The first electron miniband of a CdTe/CdMgTe superlattice with four layers in 8 nm

At zero in-plane momentum, an electron's envelope u(z) has H = −(d/dz) p (d/dz) + V, with p = (38.1/m) meV nm² for a relative mass m. These model layers repeat without end:

layer | material | d (nm) | V (meV) | m
1 | Cd0.7Mg0.3Te | 1.5 | 360 | 0.12
2 | CdTe | 2 | 0 | 0.1
3 | Cd0.7Mg0.3Te | 2 | 360 | 0.12
4 | CdTe | 2.5 | 0 | 0.1

Enclose miniband 1 for all Bloch vectors, in meV.

All bounds are rounded outwards (lower ones down, upper ones up). Widths, gaps and percentages come from the printed bounds.

A free (Neumann) cut lets u jump, so it can only lower the levels. A hard (Dirichlet) one forces u = 0, and can only raise them. Neither leaves any dependence on the Bloch vector. Cutting all four interfaces leaves boxes with levels V + p(jπ/d)², from j = 0 if free and j = 1 if hard. Here p ≈ 317.5, 381.0, 317.5, 381.0 and pπ²/d² ≈ 1393, 940.1, 783.4, 601.7. Rounded outwards, the free levels start 0, 0 and the hard ones 602, 941.

Cutting through the middles of layers 1 and 3 leaves two wells.

between layers | lowest free levels ≥ | lowest hard levels ≤
1 and 3 | 141.3 | 285.9
3 and 1 | 117.7, 452.4 | 220.7, 881.8

Sorted, these put miniband 1 in [117.7, 220.7] and miniband 2 above 141.3, which doesn't separate them.

Each level is certified by a count. A layer's solution with end values u and w gives ⟨H − E⟩ = a(u² + w²) − 2buw, where q = √(|E − V|/p), a = pq cot qd and b = pq/sin qd (hyperbolic if E < V). Adding these forms gives an exact Schur complement, a cyclic matrix in which neighbouring interfaces couple by −b (the last by +b if u is antiperiodic). So the levels below E number Σ ⌊qd/π⌋, over layers with E > V, plus that matrix's negative pivots (Wittrick–Williams).

By Floquet theory the bottom of miniband 1 is the first periodic level. At E = 127, with p and q unrounded in the later columns:

layer | E − V | q | qd | a | b
1 | −233 | 0.8567 | 1.285 | 317.074 | 162.967
2 | 127 | 0.5774 | 1.155 | 97.204 | 240.491
3 | −233 | 0.8567 | 1.713 | 290.259 | 101.355
4 | 127 | 0.5774 | 1.443 | 28.181 | 221.768

From the interface before layer 1, the diagonal is 345.255, 414.278, 387.463, 318.440 and the corner entry −221.768. These rounded entries have pivots 345, 337, 216, 0.15, of the same signs as the exact ones, so the count is 0 + 0 = 0 and the bottom is above 127.

The top of miniband 1 is the first antiperiodic level. At E = 156.1:

layer | E − V | q | qd | a | b
1 | −203.9 | 0.8014 | 1.202 | 304.98 | 168.14
2 | 156.1 | 0.6401 | 1.280 | 72.94 | 254.55
3 | −203.9 | 0.8014 | 1.603 | 275.94 | 106.79
4 | 156.1 | 0.6401 | 1.600 | −7.18 | 243.98

From the interface before layer 1, the diagonal is 297.80, 377.92, 348.88, 268.76 and the corner entry 243.98. These rounded entries have pivots 298, 283, 120, −0.63, of the same signs as the exact ones, so the count is 0 + 1 = 1 and the top is below 156.1.

Bisecting on the same count gives the levels for each choice of cut:

cut at | bottom ≥ | top ≤ | excess over the last row's width | time
every interface | 0 | 602 | 1976% | –
every barrier | 117.7 | 220.7 | 255% | 0.1 s
middle of layer 1 only | 124.7 | 178.3 | 85% | 32 ms on average
middle of layer 2 only | 126.1 | 158.9 | 13% | –
middle of layer 3 only | 126.0 | 160.1 | 18% | –
middle of layer 4 only | 126.3 | 190.9 | 123% | –
no cut | 127.01 | 156.01 | – | 22 ms

The free cut in layer 1 loses about 2.3 at the bottom. Adding γu² just after it and subtracting γu² just before it changes nothing in the uncut crystal, but makes the bound 126.40 at γ = −21, 127.01 at γ = −42 and 123.94 at γ = −84 meV nm. These γ are chosen from the uncut crystal's edge state, as about half, once and twice its p(du/dz)/u ≈ −42.2 there.

With no cut, the bottom is also at most 127.02 and the top at least 156.00, so the width lies in [28.98, 29.00]. Miniband 2 starts in [194.10, 194.11], so the gap above lies in [38.09, 38.11].